Critical couplings of the well 1/(1 + r²)⁴ in two dimensions, from Birman–Schwinger traces

In the continuum in two dimensions, H = −∇² − g v(r) (ħ = 1, mass ½), with v(r) = 1/(1 + r²)⁴. Bound states with |m| = 1 appear at couplings g₁ < g₂ < …. Bound the first two from the sums Tₙ = Σⱼ gⱼ⁻ⁿ, then repeat for |m| = 2 and for |m| = 3.

Bounds are rounded outwards (lower ones down, upper ones up). Percentages come from the printed numbers.

At zero energy the radial function is r f, with f″ + 3f′/r = −g v f and f(0) = 1. It decays when the Jost function D(g) = f(∞) vanishes. Expanding f = Σ(−g)ⁿfₙ gives f₀ = 1 and fₙ₊₁(r) = ∫₀^r s v(s) [1 − (s/r)²] fₙ(s) ds/2, and these nested integrals were enclosed with piecewise Taylor polynomials in 0.6 s. With D = Σ(−g)ⁿdₙ:

d₁ = ∫ r v dr/2 = 1/12 ≈ 0.08333333
d₂ ≈ 0.002256944, d₃ ≈ 0.00003017526, d₄ ≈ 2.402039×10⁻⁷, d₅ ≈ 1.268139×10⁻⁹, d₆ ≈ 4.764400×10⁻¹²

Decimals are shown rounded, and later steps use unrounded values. D is the determinant Π(1 − g/gⱼ) of a positive kernel, so T₁ = d₁, T₂ = d₁T₁ − 2d₂, and so on by Newton's identities:

T₂ ≈ 0.0069444444 − 0.0045138889 ≈ 0.002430556
T₃ ≈ 0.0002025463 − 0.0001880787 + 0.00009052579 ≈ 0.0001049934
T₄ ≈ 8.749449×10⁻⁶ − 5.485629×10⁻⁶ + 2.514605×10⁻⁶ − 9.608155×10⁻⁷ ≈ 4.817610×10⁻⁶
T₅ ≈ 2.241696×10⁻⁷, T₆ ≈ 1.046919×10⁻⁸

Positivity means Tₙ^(−1/n) < g₁ < Tₙ₋₁/Tₙ. By Bonferroni's inequalities, the first zero of D cut off at order n is a lower bound for odd n and an upper one for even n. A validated node count gives 21.38230 < g₁ < 21.38231, and brackets give each printed bound's relative error, from the middle of that interval.

n | Tₙ^(−1/n) | Tₙ₋₁/Tₙ | zero at order n
1 | 12.0 (44%) | none | 12.0 (44%)
2 | 20.2 (5.5%) | 34.3 (60%) | none
3 | 21.19 (0.90%) | 23.2 (8.5%) | 19.8 (7.4%)
4 | 21.344 (0.18%) | 21.80 (2.0%) | 21.67 (1.3%)
5 | 21.3739 (0.039%) | 21.50 (0.55%) | 21.361 (0.10%)
6 | 21.3803 (0.0094%) | 21.413 (0.14%) | 21.3837 (0.0065%)

Four traces also define a 2×2 Ritz problem, (T₁ − gT₂)(T₃ − gT₄) = (T₂ − gT₃)², or g² − 213.2735g + 4143.498 = 0. Its roots G₁ ≈ 21.620 and G₂ ≈ 191.65 give g₁ ≤ 21.62, 1.8 times closer than T₃/T₄, and g₂ ≤ 192. Taking G₂⁻⁴ ≈ 7.41×10⁻¹⁰ out of T₄ raises that trace's bound from 21.34480 to g₁ ≥ 21.34562, which removes 2.2% of its error. Taking G₁⁻² ≈ 0.0021394 out of T₂ gives g₂ ≥ 58.6, which is 22% below the node count's g₂ ≈ 74.779.

For |m| = 2, the kernel is [1 − (s/r)⁴]/4:
d₁ = ∫ r v dr/4 = 1/24 ≈ 0.04166667
d₂ ≈ 0.0006944444, d₃ ≈ 6.407077×10⁻⁶, d₄ ≈ 3.782980×10⁻⁸
T₂ ≈ 0.0017361111 − 0.0013888889 ≈ 0.0003472222
T₃ ≈ 0.000014467593 − 0.000028935185 + 0.000019221230 ≈ 4.753638×10⁻⁶
T₄ ≈ 1.9806823×10⁻⁷ − 2.4112654×10⁻⁷ + 2.6696153×10⁻⁷ − 1.5131921×10⁻⁷ ≈ 7.258401×10⁻⁸
Then g² − 527.2131g + 29744.26 = 0, so 60.92 ≤ g₁ ≤ 64.3 and, from T₃, 100 ≤ g₂ ≤ 463.

For |m| = 3, the kernel is [1 − (s/r)⁶]/6:
d₁ = ∫ r v dr/6 = 1/36 ≈ 0.02777778
d₂ ≈ 0.0003325108, d₃ ≈ 2.324460×10⁻⁶, d₄ ≈ 1.082130×10⁻⁸
T₂ ≈ 0.00077160494 − 0.00066502158 ≈ 0.0001065834
T₃ ≈ 2.96064885×10⁻⁶ − 9.23641083×10⁻⁶ + 6.97338004×10⁻⁶ ≈ 6.976181×10⁻⁷
T₄ ≈ 1.9378280×10⁻⁸ − 3.5440117×10⁻⁸ + 6.4568334×10⁻⁸ − 4.3285193×10⁻⁸ ≈ 5.221304×10⁻⁹
Then g² − 1012.152g + 114820.4 = 0, so 117.6 ≤ g₁ ≤ 130.2 and, from T₃, 159 ≤ g₂ ≤ 882.

In these two cases node counts give g₁ ≈ 61.585 and 120.69, and g₂ ≈ 138.29 and 220.66, so g₂/g₁ goes from 3.50 to 2.25 and 1.83. Bargmann's 1/T₁ now falls short of g₁ by 61% and 70%, and T₂^(−1/2) by 13% and 20%. These intervals don't order the second |m| = 1 level and the first |m| = 3 level, which the node count puts at g ≈ 74.779 and 120.69.